Casimir inequalities for a spin-(½, ½, 1, 1) Heisenberg strip with four sites, two triangles and two squares per cell

Each cell n ∈ ℤ has spins aₙ, bₙ, cₙ and dₙ of lengths ½, ½, 1 and 1 (ħ = 1), and

H = Σₙ [aₙ·bₙ + aₙ·cₙ + aₙ·dₙ + bₙ·cₙ + bₙ·dₙ + cₙ·aₙ₊₁ + dₙ·aₙ₊₁].

Bound the ground-state energy per cell, e, in exact rationals by adding angular momenta.

Bounds and percentage ranges are rounded outwards (lower ends down, upper ends up), but a fraction's decimal after ≈ is rounded to the nearest. The gap and percentages come from the printed bounds.

Averaged over n, let x = ⟨aₙ·bₙ⟩, y = ⟨aₙ·cₙ + aₙ·dₙ⟩/2, z = ⟨bₙ·cₙ + bₙ·dₙ⟩/2 and u = ⟨cₙ·aₙ₊₁ + dₙ·aₙ₊₁⟩/2, so that e = x + 2y + 2z + 2u. A block here is two groups of spins, with one coupling inside each and one between them. The pairs in a group of total length A add up to [A(A + 1) − Σs(s + 1)]/2, and groups of lengths A ≥ B have a scalar product in [−B(A + 1), AB]. A block's lowest level, averaged over its images under the lattice's symmetries, is a linear inequality on the means, and a linear program combines these.

Single bonds give x ≥ −3/4, y ≥ −1, z ≥ −1 and u ≥ −1, so e ≥ −3/4 − 2 − 2 − 2 = −27/4 = −6.75.

Blocks of three spins:
- With a₁ + b₁ of length 0 or 1, c₁·(a₁ + b₁) + 2 a₁·b₁ is at least 0 − 3/2 = −3/2 or −2 + 1/2 = −3/2, so 2x + y + z ≥ −3/2 (the last optimum had −7/2).
- a₂·(d₁ + c₂) ≥ −½×(2 + 1), so y + u ≥ −3/2 (was −2).
- b₁·(c₁ + d₁) ≥ −½×(2 + 1), so z ≥ −3/4 (was −1).
- a₂·(c₁ + d₁) ≥ −½×(2 + 1), so u ≥ −3/4 (was −1).
Then e = (1/2)(2x + y + z) + (3/2)(y + u) + (3/2)z + (1/2)u ≥ −3/4 − 9/4 − 9/8 − 3/8 = −9/2 = −4.5. An optimal point is x = 0, y = −3/4, z = −3/4, u = −3/4.

Blocks of four spins:
- With a₁ + b₁ of length 0 or 1, (a₁ + b₁)·(c₁ + d₁) + 3 a₁·b₁ is at least 0 − 9/4 = −9/4 or −3 + 3/4 = −9/4, so 3x + 2y + 2z ≥ −9/4 (was −3).
- a₂·(c₁ + d₁ + c₂) ≥ −½×(3 + 1), so y + 2u ≥ −2 (was −9/4).
- a₂·(d₁ + c₂ + d₂) ≥ −½×(3 + 1), so 2y + u ≥ −2 (was −9/4).
Then e = (1/3)(3x + 2y + 2z) + (8/9)(y + 2u) + (2/9)(2y + u) + (4/3)z ≥ −3/4 − 16/9 − 4/9 − 1 = −143/36 ≈ −3.9722. An optimal point is x = 7/36, y = −2/3, z = −3/4, u = −2/3.

Blocks of five spins:
- a₂·(c₁ + d₁ + c₂ + d₂) ≥ −½×(4 + 1), so y + u ≥ −5/4 (was −4/3).
Then e = (1/3)(3x + 2y + 2z) + (2/3)(y + u) + (2/3)(y + 2u) + (4/3)z ≥ −3/4 − 5/6 − 4/3 − 1 = −47/12 ≈ −3.9167. An optimal point is x = 1/12, y = −1/2, z = −3/4, u = −3/4. Such blocks of six gain nothing in x, y, z and u alone.

Bring in the uncoupled p = ⟨cₙ·dₙ⟩, which must cancel in the end:
- With a₁ + c₁ + d₁ of length ½, 3/2 or 5/2, 5 b₁·(a₁ + c₁ + d₁) + a₁·c₁ + a₁·d₁ + c₁·d₁ is at least −15/4 − 2 = −23/4, −25/4 − 1/2 = −27/4 or −35/4 + 2 = −27/4, so 5x + 2y + 10z + p ≥ −27/4.
- c₁·d₁ ≤ 1×1, so p ≤ 1.
Then e = (1/5)(5x + 2y + 10z + p) + (6/5)(y + u) + (2/5)(y + 2u) − (1/5)p ≥ −27/20 − 3/2 − 4/5 − 1/5 = −77/20 = −3.85. An optimal point is x = 1/20, y = −1/2, z = −7/10, u = −3/4, p = 1.

Bring in the uncoupled q = ⟨cₙ·bₙ₊₁ + dₙ·bₙ₊₁⟩/2, r = ⟨cₙ·dₙ₊₁ + dₙ·cₙ₊₁⟩/2 and t = ⟨cₙ·cₙ₊₁ + dₙ·dₙ₊₁⟩/2, which must cancel in the end:
- With c₁ + d₁ + b₂ + c₂ + d₂ of length ½, 3/2, 5/2, 7/2 or 9/2, 7 a₂·(c₁ + d₁ + b₂ + c₂ + d₂) + c₁·d₁ + c₁·b₂ + c₁·c₂ + c₁·d₂ + d₁·b₂ + d₁·c₂ + d₁·d₂ + b₂·c₂ + b₂·d₂ + c₂·d₂ is at least −37/4, −45/4, −49/4, −49/4 or −45/4, so 7x + 14y + 2z + 14u + 2p + 2q + 2r + 2t ≥ −49/4.
- With b₂ + c₂ + d₂ of length ½, 3/2 or 5/2, −3 d₁·(b₂ + c₂ + d₂) + 2 (b₂·c₂ + b₂·d₂ + c₂·d₂) is at least −3/2 − 4 = −11/2, −9/2 − 1 = −11/2 or −15/2 + 4 = −7/2, so 4z + 2p − 3q − 3r − 3t ≥ −11/2.
Then e = (1/7)(7x + 14y + 2z + 14u + 2p + 2q + 2r + 2t) + (4/3)z + (2/21)(4z + 2p − 3q − 3r − 3t) − (10/21)p ≥ −7/4 − 1 − 11/21 − 10/21 = −15/4 = −3.75. An optimal point is x = 1/4, y = −3/4, z = −3/4, u = −1/2, p = 1, q = −1/2, r = 1, t = 1.

All two-group blocks of up to six among seven consecutive spins (ordered a₁, b₁, c₁, d₁, a₂, …), with 16 unknowns, stay at −15/4. The uncoupled p, q, r and t were picked with hindsight, by trying subsets of the means in this program's certificate.

From above, take products of blocks in which two groups at full length are coupled to their least total spin. The projection theorem gives the moments, and a bond between blocks has their product. Periods of 1 and 2 cells were searched.
- Single spins, repeated every cell: point a₁, b₁ up and c₁, d₁ down. Then x = 1/4, y = −1/2, z = −1/2 and u = −1/2, so e ≤ −11/4 = −2.75.
- Pairs: nothing lower was found.
- Up to four spins, repeated every cell: couple c₁ + d₁ (spin 2) with b₁ + a₂ (spin 1) to total spin 1, pointing up, so that, for example, ⟨b₁·c₁⟩ = −3/4, ⟨cᶻ₁⟩ = 3/4 and ⟨bᶻ₁⟩ = −1/4. Then x = 1/16, y = −3/16, z = −3/4 and u = −3/4, so e ≤ −53/16 = −3.3125.

Numerically, locally translation-invariant density matrices on 9 spins certify e ≥ −3.706 (1 s for the best cluster tried), and a matrix-product state of bond dimension 32 certifies e ≤ −3.678 (0.6 s). The gap between the rational bounds −15/4 and −53/16 is 0.438, about 12% of |e| ≈ 3.678. By the numerical bounds, the rational lower bound's own error is 10 to 17% of that gap.

The matrix-product state has x = 0.194, y = −0.565, z = −0.746, u = −0.625, p = 1.000, q = −0.280, r = 0.788 and t = 0.788 (uncertified). Its excess over −15/4, which includes its own error, is the sum of each inequality's slack times its multiplier:

inequality | slack | multiplier | product
7x + 14y + 2z + 14u + 2p + 2q + 2r + 2t ≥ −49/4 | 0.048 | 1/7 | 0.007
z ≥ −3/4 | 0.004 | 4/3 | 0.005
4z + 2p − 3q − 3r − 3t ≥ −11/2 | 0.628 | 2/21 | 0.060
p ≤ 1 | 0.000 | 10/21 | 0.000

These products, from the rounded means, add up to 0.072.

With coupling J on the u bonds, e = x + 2y + 2z + 2Ju. Keep to coupled pairs. Other blocks then matter too:
- a₁·(c₁ + d₁) ≥ −½×(2 + 1), so y ≥ −3/4.

J | optimal x, y, z, u | e ≥
0 to 2/3 | 1/4, −3/4, −3/4, −1/2 | −11/4 − J
2/3 to 4 | 1/12, −1/2, −3/4, −3/4 | −29/12 − (3/2)J